Counting the levels of a power-law potential

In the continuum in three dimensions, H = −∇² + V(r) (ħ = 1, mass ½), with V(r) = r^(7/2). For E = 30, 20 and 12, limit the number N(ℓ) of levels below E with angular momentum ℓ, and the total Σ(2ℓ + 1)N(ℓ).

Limits and their constants are rounded outwards to the digits shown (lower ones down, upper ones up), before being turned into whole counts. The tables' limits and the percentages come from the printed numbers.

In t = ln r, N(ℓ) counts the levels of −d²/dt² − q below −λ², where λ = ℓ + ½ and q = r²(E − V). At E = 30, q = 30r² − r^(11/2), which peaks at r ≈ 2.0 and vanishes at 2.64. As q ≤ 74.8 ≤ 9.5², only ℓ ≤ 8 can count (Hardy). Each nodal interval needs its own share of ∫q₊^p dt, where q₊ = max(q, 0) (Bargmann for p = 1, otherwise Glaser–Martin–Grosse–Thirring):
∫q₊ dt ≈ 66.6601, times 1/2, gives N ≤ 33.34/λ
∫q₊² dt ≈ 3258.6, times 3/16, gives N ≤ 611.0/λ³
∫q₊⁴ dt ≈ 1.2353×10⁷, times 945/8192, gives N ≤ 1425000/λ⁷
∫√q₊ dt ≈ 12.441, times 2/π, gives N ≤ 7.93, as V is monotonic (Calogero–Cohn)
Solvable wells in t, with y ∝ r^b, give both limits. Morse's c + A(2y − y²) has ⌈(√A − √(λ² − c))/|b| − ½⌉ levels. A negative count means none. Interval arithmetic proves:
(a) Aimed at ℓ = 0, y = (r/2)³ allows q ≥ 74(2y − y²), so N ≥ ⌈2.367 − λ/3⌉.
(b) Aimed at ℓ = 6, y = (r/2)^(5/2) allows q ≤ 8.83 + 67(2y − y²), so N ≤ ⌈2.775 − 2√(λ² − 8.83)/5⌉ for λ² > 8.83.
(c) Aimed at ℓ = 0, y = (r/2)² allows q ≤ 76(2y − y²), so N ≤ ⌈3.859 − λ/2⌉.
The table has the three integral limits that depend on λ, which are to be rounded down, and the lettered ones, which are to be rounded up. Then come the range that all the limits prove, Calogero and Cohn's included, and the true N from a validated node count.
ℓ | p=1 | p=2 | p=4 | (a) | (b) | (c) | proved | N
0 | 66.7 | 4890 | 183000000 | 2.20 | none | 3.61 | 3–4 | 4
1 | 22.3 | 182 | 83500 | 1.86 | none | 3.11 | 2–4 | 3
2 | 13.4 | 39.2 | 2340 | 1.53 | none | 2.61 | 2–3 | 3
3 | 9.53 | 14.3 | 222 | 1.20 | 2.04 | 2.11 | 2–3 | 2
4 | 7.41 | 6.71 | 38.2 | 0.86 | 1.43 | 1.61 | 1–2 | 2
5 | 6.07 | 3.68 | 9.37 | 0.53 | 0.93 | 1.11 | 1 | 1
6 | 5.13 | 2.23 | 2.91 | 0.20 | 0.47 | 0.61 | 1 | 1
7 | 4.45 | 1.45 | 1.07 | −0.14 | 0.03 | 0.11 | 0–1 | 0
8 | 3.93 | 0.995 | 0.45 | −0.47 | −0.41 | −0.39 | 0 | 0
The total, 84, is bracketed by 3 + 6 + 10 + 14 + 9 + 11 + 13 = 66 and 4 + 12 + 15 + 21 + 18 + 11 + 13 + 15 = 109. For ℓ ≤ 8, Bargmann alone allows 565, and all the integrals 240. Numerically, as λ rises from ½, N drops at λ ≈ 0.93, 3.02, 5.21 and 7.48. These have Σλ ≈ 16.64 and Σλ³ ≈ 588.3, which are 50% and 96% of their Lieb–Thirring limits, 33.34 and 611.0.

At E = 20, q = 20r² − r^(11/2), which peaks at r ≈ 1.8 and vanishes at 2.35. As q ≤ 39.55 ≤ 6.5², only ℓ ≤ 5 can count. The integrals are about 35.249, 911.18, 965860 and 9.0471, so N ≤ 17.63/λ, 170.9/λ³, 111500/λ⁷ and 5.76.
(a) Aimed at ℓ = 0, y = (r/1.7)³ allows q ≥ −0.01 + 39(2y − y²), so N ≥ ⌈1.581 − √(λ² + 0.01)/3⌉.
(b) Aimed at ℓ = 4, y = (r/1.8)^(5/2) allows q ≤ 4.73 + 36(2y − y²), so N ≤ ⌈1.900 − 2√(λ² − 4.73)/5⌉ for λ² > 4.73.
(c) Aimed at ℓ = 0, y = (r/1.8)² allows q ≤ 40(2y − y²), so N ≤ ⌈2.663 − λ/2⌉.
ℓ | p=1 | p=2 | p=4 | (a) | (b) | (c) | proved | N
0 | 35.3 | 1370 | 14300000 | 1.41 | none | 2.42 | 2–3 | 3
1 | 11.8 | 50.7 | 6530 | 1.07 | none | 1.92 | 2 | 2
2 | 7.06 | 10.94 | 183 | 0.74 | 1.41 | 1.42 | 1–2 | 2
3 | 5.04 | 3.99 | 17.4 | 0.41 | 0.81 | 0.92 | 1 | 1
4 | 3.92 | 1.88 | 2.99 | 0.08 | 0.33 | 0.42 | 1 | 1
5 | 3.21 | 1.03 | 0.74 | −0.26 | −0.12 | −0.08 | 0 | 0
The total, 35, is bracketed by 2 + 6 + 5 + 7 + 9 = 29 and 3 + 6 + 10 + 7 + 9 = 35.

At E = 12, q = 12r² − r^(11/2), which peaks at r ≈ 1.5 and vanishes at 2.03. As q ≤ 17.73 ≤ 4.5², only ℓ ≤ 3 can count. The integrals are about 15.795, 182.96, 38943 and 6.0562, so N ≤ 7.898/λ, 34.31/λ³, 4493/λ⁷ and 3.86.
(a) Aimed at ℓ = 0, y = (r/1.5)³ allows q ≥ 17(2y − y²), so N ≥ ⌈0.874 − λ/3⌉.
(b) Aimed at ℓ = 2, y = (r/1.6)^(5/2) allows q ≤ 2.13 + 17(2y − y²), so N ≤ ⌈1.150 − 2√(λ² − 2.13)/5⌉ for λ² > 2.13.
(c) Aimed at ℓ = 0, y = (r/1.5)² allows q ≤ 18(2y − y²), so N ≤ ⌈1.622 − λ/2⌉.
ℓ | p=1 | p=2 | p=4 | (a) | (b) | (c) | proved | N
0 | 15.8 | 275 | 576000 | 0.70 | none | 1.38 | 1–2 | 2
1 | 5.27 | 10.2 | 263 | 0.37 | 1.02 | 0.88 | 1 | 1
2 | 3.16 | 2.20 | 7.37 | 0.04 | 0.34 | 0.38 | 1 | 1
3 | 2.26 | 0.81 | 0.70 | −0.30 | −0.12 | −0.12 | 0 | 0
The total, 10, is bracketed by 1 + 3 + 5 = 9 and 2 + 3 + 5 = 10.